Ising model on the fcc lattice, with J₁, J₃, J₄ and h

The infinite fcc lattice consists of the integer points (x, y, z) with x + y + z even, with metric R² = x² + y² + z². Each site has a spin σ = ±1, and H = Σ J σᵢσⱼ − Σ h σᵢ, counting each pair once, with couplings labelled by symmetry class.

class | R² | example | pairs per site
1 | 2 | (0,0,0) to (1,1,0) | 6
3 | 6 | (0,0,0) to (2,1,1) | 12
4 | 8 | (0,0,0) to (2,2,0) | 6

Bound the ground-state energy per site, E₀, for (J₁, J₃, J₄, h) = (−3, 1, 1, 1), (8, 2, 1, 53), (10, 2, 1, 59) and (4, 1, 1, 61).

With spatial averages M = ⟨σ⟩ and C = ⟨σᵢσⱼ⟩, the energy per site is E = 6J₁C₁ + 12J₃C₃ + 6J₄C₄ − hM. An inequality that holds in every state of a small cluster can be averaged over all the cluster's symmetry images. That makes it a linear constraint on these moments in any configuration, periodic or not. Below, a, b, c, … are the values on a cluster's sites, in order, and brackets give the classes of their pairs. Each step adds a constraint that the last optimum violates, and minimizes E again. The steps were picked from a wider search, with the final certificate known.

For (−3, 1, 1, 1), E = −M − 18C₁ + 12C₃ + 6C₄. Term by term, E ≥ −37 at the moments (M, C₁, C₃, C₄) = (1, 1, −1, −1).
On the pair a (0,0,0), b (2,1,1) [in class 3], L₁ = ⟨(1−a)(1−b)⟩ = 1 − 2M + C₃ ≥ 0. It was −2 at the last optimum; now linear programming gives E ≥ −36 at (0, 1, −1, −1).
On the triangle a (0,0,0), b (1,1,0), c (−1,0,1) [ab, ac in class 1; bc in 3], ⟨(b+c−a)²⟩ = 3 − 4C₁ + 2C₃ ≥ 1, as the sum is odd, so L₂ = 1 − 2C₁ + C₃ ≥ 0. It was −2; now E ≥ −18 at (0, 0, −1, −1).
On (2,0,0), (0,2,0), (0,0,2) [all pairs in class 4], (a+b+c)² ≥ 1 gives L₃ = 1 + 3C₄ ≥ 0. It was −2; now E ≥ −14 at (0, 0, −1, −1/3).
On (1,2,−1), (0,0,0), (2,1,1) [all pairs in class 3], (a+b+c)² ≥ 1 gives L₄ = 1 + 3C₃ ≥ 0. It was −2; now E ≥ −37/3 at (1/3, 1/3, −1/3, −1/3).
On the regular tetrahedron a (0,0,0), b (2,2,0), c (2,0,2), d (0,2,2) [all pairs in class 4], ⟨(a+b+c+d−1)²⟩ = 5 − 8M + 12C₄ ≥ 1, so L₅ = 1 − 2M + 3C₄ ≥ 0. It was −2/3; now E ≥ −12 at (0, 1/3, −1/3, −1/3).
The certificate is E + 12 = 9L₂ + (3/2)L₃ + L₄ + (1/2)L₅, in which no term is negative. From above, a search of periodic cells suggests σ = −1 only where z ≡ 0, 1 mod 4 (4-site cell). Per cell 8 of 24, 32 of 48 and 16 of 24 pairs are antiparallel, which matches the optimum, so E₀ = −12.
Relative to the ordering energy (a uniformly random configuration’s energy minus this one’s), 12, the gap went 208%, 200%, 50%, 17%, 2.8%, 0, and dropping one constraint reopens it to 100% (L₂), 25% (L₃), 17% (L₄) or 2.8% (L₅). For general couplings the multipliers are −3J₁ on L₂, (4J₄ − h)/2 on L₃, J₁ + 4J₃ on L₄ and h/2 on L₅. Varying J₃ alone, the proof holds for J₃ ≥ 3/4.

For (8, 2, 1, 53), E = −53M + 48C₁ + 24C₃ + 6C₄. With L₁ to L₅, E ≥ −75 at (1, −1, 1, 1/3).
On (0,0,0), (1,1,0) [in class 1], L₆ = ⟨(1−a)(1−b)⟩ = 1 − 2M + C₁ ≥ 0. It was −2; now E ≥ −58 at (0, −1, −1/3, −1/3).
On the tetrahedron a (0,−1,−1), b (2,0,0), c (1,1,0), d (1,0,1) [bc, bd, cd in 1; ab, ac, ad in 3], ⟨(a+b+c+d−1)²⟩ = 5 − 8M + 6C₁ + 6C₃ ≥ 1, so L₇ = 2 − 4M + 3C₁ + 3C₃ ≥ 0. It was −2; now E ≥ −42 at (0, −1, 1/3, −1/3).
On the regular tetrahedron a (0,0,0), b (1,1,0), c (1,0,1), d (0,1,1) [all pairs in class 1], ⟨(a+b+c+d−1)²⟩ = 5 − 8M + 12C₁ ≥ 1, so L₈ = 1 − 2M + 3C₁ ≥ 0. It was −2; now E ≥ −53/2 at (1/2, 0, 0, 0).
On the centred hexagon a (0,1,−1), b (1,2,−1), c (0,0,0), d (1,1,0), e (2,2,0), f (1,0,1), g (2,1,1) [ab, ac, ad, bd, be, cd, cf, de, df, dg, eg, fg in 1; ae, af, bc, bg, cg, ef in 3; ag, bf, ce in 4], ⟨(a+b+c+d+e+f+g−2)²⟩ = 11 − 28M + 24C₁ + 12C₃ + 6C₄ ≥ 1, so L₉ = 5 − 14M + 12C₁ + 6C₃ + 3C₄ ≥ 0. It was −2; now E ≥ −45/2 at (1/2, 0, 0, 2/3).
On the sites of L₉, ⟨(a+b+c+2d+e+f+g−3)²⟩ = 19 − 48M + 36C₁ + 12C₃ + 6C₄ ≥ 1, so L₁₀ = 3 − 8M + 6C₁ + 2C₃ + C₄ ≥ 0. It was −1/3; now E ≥ −67/3 at (1/3, −1/9, −1/9, 5/9).
The certificate is E + 67/3 = 4L₇ + (11/3)L₈ + (11/6)L₉ + (1/2)L₁₀. Take σ = −1 only where 3x + z ≡ 0, 2 mod 6 (6-site cell). Per cell 20 of 36, 40 of 72 and 8 of 36 pairs are antiparallel, which matches the optimum, so E₀ = −67/3.
Relative to the ordering energy, 67/3, the gap went 236%, 160%, 88%, 19%, 0.75%, 0, and dropping one constraint reopens it to 12% (L₇), 21% (L₈), 16% (L₉) or 0.75% (L₁₀). The simpler choice of σ = −1 only at (0,0,0), with periods (2,0,0), (0,2,0), (0,0,2) (4-site cell, L1₂ order) has moments (1/2, 0, 0, 1), so the certificate's nonzero term is L₉ = 1, and it lies (11/6)·1 = 11/6 above the lower bound.

For (10, 2, 1, 59), E = −59M + 60C₁ + 24C₃ + 6C₄. With L₁ to L₁₀, E ≥ −26 at (0, −1/3, −1/3, 1/3).
On the sites of L₉, ⟨(a+b+c+2d+e+f+g−1)²⟩ = 11 − 16M + 36C₁ + 12C₃ + 6C₄ ≥ 1, so L₁₁ = 5 − 8M + 18C₁ + 6C₃ + 3C₄ ≥ 0. It was −2; now E ≥ −129/5 at (1/5, −1/5, −1/5, 7/15).
The certificate is E + 129/5 = 4L₇ + (39/5)L₈ + (19/10)L₉ + (1/10)L₁₁. Take σ = −1 only where 5x + z ≡ 0, 2, 4, 7 mod 10 (10-site cell). Per cell 36 of 60, 72 of 120 and 16 of 60 pairs are antiparallel, which matches the optimum, so E₀ = −129/5.
Relative to the ordering energy, 129/5, the gap went 0.78%, 0, and dropping one constraint reopens it to 9.8% (L₇), 11% (L₈), 3.7% (L₉) or 0.78% (L₁₁). As M = 1/5 − (1/5)L₈ − (1/10)L₉ + (1/10)L₁₁, any configuration within ε of E₀ has 1/5 − (1/19)ε ≤ M ≤ 1/5 + ε.

For (4, 1, 1, 61), E = −61M + 24C₁ + 12C₃ + 6C₄. With L₁ to L₁₁, E ≥ −374/13 at (8/13, 3/13, 3/13, 1/13).
On the sites of L₉, ⟨(a+b+c+d+e+f+g−4)²⟩ = 23 − 56M + 24C₁ + 12C₃ + 6C₄ ≥ 1, so L₁₂ = 11 − 28M + 12C₁ + 6C₃ + 3C₄ ≥ 0. It was −24/13; now E ≥ −26 at (4/5, 3/5, 3/5, 1/5).
On a (0,0,0), b (2,0,0), c (1,1,0), d (0,2,0), e (1,0,1), f (0,1,1), g (2,1,1), k (1,2,1), l (0,0,2), m (1,1,2), add these lines, whose means follow the arrows:
  a − 6(c + e + f + g + k + m) − 7(b + d + l) → −56M
  bc + be + bg + cd + ce + cf + cg + ck + df + dk + ef + eg + el + em + fk + fl + fm + gk + gm + km + lm → 21C₁
  bf + bk + bm + cl + de + dg + dm + gl + kl → 9C₃
  2(bd + bl + dl) → 6C₄
  cm + ek + fg − (ab + ad + al) → 0, in a further class 2, with R² = 4
Over 2¹⁰ states the least sum is −24, so L₁₃ = 24 − 56M + 21C₁ + 9C₃ + 6C₄ ≥ 0. It was −8/5; now E ≥ −76/3 at (2/3, 1/3, 1/3, 5/9).
The certificate is E + 76/3 = (5/4)L₁ + (5/4)L₆ + (7/6)L₁₂ + (5/12)L₁₃. Take σ = −1 only where 3x + z ≡ 0 mod 6 (6-site cell). Per cell 12 of 36, 24 of 72 and 8 of 36 pairs are antiparallel, which matches the optimum, so E₀ = −76/3.
Relative to the ordering energy, 76/3, the gap went 14%, 2.6%, 0, and dropping one constraint reopens it to 1.9% (L₁), 0.66% (L₆), 3.3% (L₁₂) or 2.6% (L₁₃). As M = 2/3 − (1/4)L₁ − (1/4)L₆ + (1/6)L₁₂ − (1/12)L₁₃, any configuration within ε of E₀ has 2/3 − (1/5)ε ≤ M ≤ 2/3 + (1/7)ε.

The searches whose results were kept took 2 s.